Boundary terms in a cluster bound for the t–J model on a chain with four-rings and four sites per cell at n = 7/8

Spin-½ electrons move on an infinite one-dimensional lattice with sites A, B, C and D in each cell, and the operators c are projected so that no site is doubly occupied. Each cell's bonds, with the far end's cell offset in brackets, are of three types:
  α: A–D
  β: B–D, C–D
  γ: A–D(1), D–A(1)
Coordination numbers are 3 for A, 1 for B and C, and 5 for D.

  H = Σ_bonds [−t T_ij + J(S_i·S_j − (1/4) n_i n_j)],

with T_ij = Σ_σ (c†_iσ c_jσ + h.c.), n_i = n_i↑ + n_i↓ and S_i the spin at i. Here t = 1 and J = 1. There are n = 7/8 electrons per site, or 7/2 per cell, and e is the ground-state energy per site.

Take the cluster A0 D0 A1 B1 C1 D1 A2 D2, with sites numbered 1 to 8 in that order. Sites are named by position, so B1 is site B of cell 1. Which equalities between the means of equivalent operators raise its lower bound on e most, starting from equal weights?

Bounds are rounded outwards (lower ones down, upper ones up). Gaps and percentages come from the printed numbers.

Averaging a ground state over the lattice's symmetries keeps its energy and gives equivalent terms equal means. The equivalent sites are B ~ C. So if a cluster operator h has the same total coefficient, for each type of term, as one cell of H − μ Σ n_i, then 4e − 3.5μ = ⟨h⟩, which is at least the lowest level λ of h over all sectors of particle number and Sᶻ. Each bound has its own best μ, and a cluster's means refer to a mixture of the lowest states of h with the right density. The cluster has the bonds α 12 36 78, β 46 56, γ 16 23 38 67. Equal weights give
  h = −(1/3)(T_12 + T_36 + T_78) − (T_46 + T_56) − 0.5(T_16 + T_23 + T_38 + T_67) + (1/3)(S_1·S_2 + S_3·S_6 + S_7·S_8) − (1/12)(n_1 n_2 + n_3 n_6 + n_7 n_8) + (S_4·S_6 + S_5·S_6) − 0.25(n_4 n_6 + n_5 n_6) + 0.5(S_1·S_6 + S_2·S_3 + S_3·S_8 + S_6·S_7) − 0.125(n_1 n_6 + n_2 n_3 + n_3 n_8 + n_6 n_7) − μ[(1/3)(n_1 + n_2 + n_3 + n_6 + n_7 + n_8) + (n_4 + n_5)],
and e ≥ −0.8711 at μ ≈ 0.53. The largest sector has 560 states. Some of the means that should agree are (uncertified)
  T_12 0.148, T_36 0.082;
  S_1·S_2 −0.445, S_3·S_6 −0.102;
  n_1 n_2 0.827, n_3 n_6 0.723;
  T_16 0.117, T_23 0.254;
  S_1·S_6 −0.144, S_2·S_3 −0.324;
  n_1 n_6 0.775, n_2 n_3 0.734;
  n_1 0.930, n_3 0.841;
  n_2 0.890, n_6 0.826.

Upper bounds come from trial states. Uncorrelated sites, filled at random, have energy −245/1024. A Fermi sea with one fixed spin direction on each site in a quadrupled cell (a net spin of 0.19 per site, densities that differ by up to 0.87 on equivalent sites) gives e ≤ −0.6156. Matrix-product states of bond dimension 16, 40 and 100 give e ≤ −0.7539, −0.7582 and −0.7595. A gap is the distance from a lower bound to −0.7595, relative to the energy −245/1024 + 0.7595 ≈ 0.5202 gained over the uncorrelated sites.

If operators F and G are equivalent in the lattice, a multiple of F − G may be added to h, and the best one forces ⟨F⟩ = ⟨G⟩. Below, operators are averaged over the permutations generated by (4 5) and (1 7)(2 8). For the five types of operator whose means disagree most, among simple ones on up to three orbitals, imposing just the most violated relation gives
  S_3·S_6 − S_1·S_2, with mean 0.343: e ≥ −0.8455;
  n_2 S_3·S_6 − n_6 S_1·S_2, with mean 0.271: e ≥ −0.8443;
  n_1 S_3·S_6 − n_3 S_1·S_2, with mean 0.245: e ≥ −0.8491;
  S_1·S_6 − S_2·S_3, with mean 0.180: e ≥ −0.8558;
  n_1 T_23 − n_3 T_16, with mean 0.167: e ≥ −0.8674.
Each step below makes such trials and keeps the best, reoptimizing all coefficients. An arrow is a translation, and ~ another symmetry.
step | F | G | their sites | ⟨F⟩, ⟨G⟩ before | both after | lower bound | its rise as a share of the starting gap
1 | n_2 S_3·S_6 | n_6 S_1·S_2 | D0 A1 D1 ~ D1 A0 D0 | −0.099, −0.370 | −0.081 | −0.8443 | 24%
2 | n_3 T_12 | n_1 T_36 | A1 A0 D0 ~ A0 A1 D1 | 0.322, 0.068 | 0.107 | −0.8377 | 5.9%
3 | n_3 S_1·S_6 | n_1 S_2·S_3 | A1 A0 D1 ~ A0 D0 A1 | −0.140, −0.342 | −0.164 | −0.8206 | 15%
4 | n_1 T_23 | n_3 T_16 | A0 D0 A1 ~ A1 A0 D1 | 0.548, 0.068 | 0.165 | −0.8046 | 14%
5 | n_2 n_3 | n_1 n_6 | D0 A1 ~ A0 D1 | 0.790, 0.672 | 0.679 | −0.7979 | 6.0%
6 | S_1·S_6 | S_2·S_3 | A0 D1 ~ D0 A1 | −0.197, −0.247 | −0.218 | −0.7933 | 4.1%
7 | n_2 S_1·S_3 | n_6 S_1·S_3 | D0 A0 A1 ~ D1 A0 A1 | 0.135, 0.105 | 0.099 | −0.7910 | 2.1%
8 | n_6 T_13 | n_2 T_13 | D1 A0 A1 ~ D0 A0 A1 | 0.055, 0.018 | 0.092 | −0.7894 | 1.4%
9 | S_3·S_6 | S_1·S_2 | A1 D1 → A0 D0 | −0.220, −0.255 | −0.200 | −0.7877 | 1.5%

At step 3 the largest mismatch, 0.216 between S_1·S_6 and S_2·S_3, would have gained 0.0071, against 0.0171 for the one kept. Steps 1, 2, 3, 4, 7 and 8 bring in operators that h did not contain. Rounded to three decimals, the final certificate, at μ = 0.3, adds to h
  0.274(n_2 S_3·S_6 − n_6 S_1·S_2) + 0.363(n_3 T_12 − n_1 T_36) + 0.226(n_3 S_1·S_6 − n_1 S_2·S_3) + 0.724(n_1 T_23 − n_3 T_16) + 0.215(n_2 n_3 − n_1 n_6) + 0.734(S_1·S_6 − S_2·S_3) + 0.289(n_2 S_1·S_3 − n_6 S_1·S_3) + 0.383(n_6 T_13 − n_2 T_13) + 0.4(S_3·S_6 − S_1·S_2).
With 0, 1, 2, … electrons the lowest levels are about 0.00, −1.82, −3.09, −3.82, −4.11, −4.188, −4.201, −4.200, −4.200. The proved minimum gives e ≥ [−4.2007 + 0.3 × 3.5]/4 ≥ −0.7877.

Optimizing the weights of H's terms imposes 8 relations and gives −0.7871. Whole families, with S_ij = ½ c†_i σ c_j + h.c. (σ being the Pauli matrices), add to that:
family | more relations | lower bound | share of that gap closed
+ n_k S_i·S_j | 6 | −0.7862 | 3.3%
+ n_k T_ij | 6 | −0.7866 | 1.8%
+ S_k·S_ij | 6 | −0.7866 | 1.8%
+ the families on up to three orbitals together | 20 | −0.7859 | 4.3%
The single families' largest mismatches at the optimized weights are n_2 S_1·S_3 0.091 against n_6 S_1·S_3 0.080; n_6 T_12 0.190 against n_2 T_36 0.184; S_2·S_36 −0.019 against S_6·S_12 −0.028.
The family n_k n_i n_j, with two relations, gains next to nothing alone and has no row. The last row took 0.8 s from a warm start, and the nine chosen relations reach 98% of its gain over their starting point.

The gap 0.0264 of the best bound splits among the terms of H by the difference of their uncertified means:
term | coefficient per site | mean in the bound | in the best trial state | part of the gap
T_ij on α bonds | −0.25 | 0.2130 | 0.1064 | 0.0267
S_i·S_j on α bonds | 0.25 | −0.2042 | −0.2236 | −0.0049
n_i n_j on α bonds | −0.0625 | 0.6914 | 0.8061 | −0.0072
T_ij on β bonds | −0.5 | 0.2148 | 0.2628 | −0.0240
S_i·S_j on β bonds | 0.5 | −0.2321 | −0.2743 | −0.0211
n_i n_j on β bonds | −0.125 | 0.7444 | 0.7119 | 0.0041
T_ij on γ bonds | −0.5 | 0.2585 | 0.1232 | 0.0677
S_i·S_j on γ bonds | 0.5 | −0.21477 | −0.21480 | −0.00002
n_i n_j on γ bonds | −0.125 | 0.6815 | 0.8008 | −0.0149

Result: −0.7859 ≤ e ≤ −0.7595, a gap of 5.1%. The lower bound comes from adding the families on up to three orbitals together, by a separate certificate that is not shown. The best mean-field energy found, −0.6156, is too high by 0.1439 to 0.1703.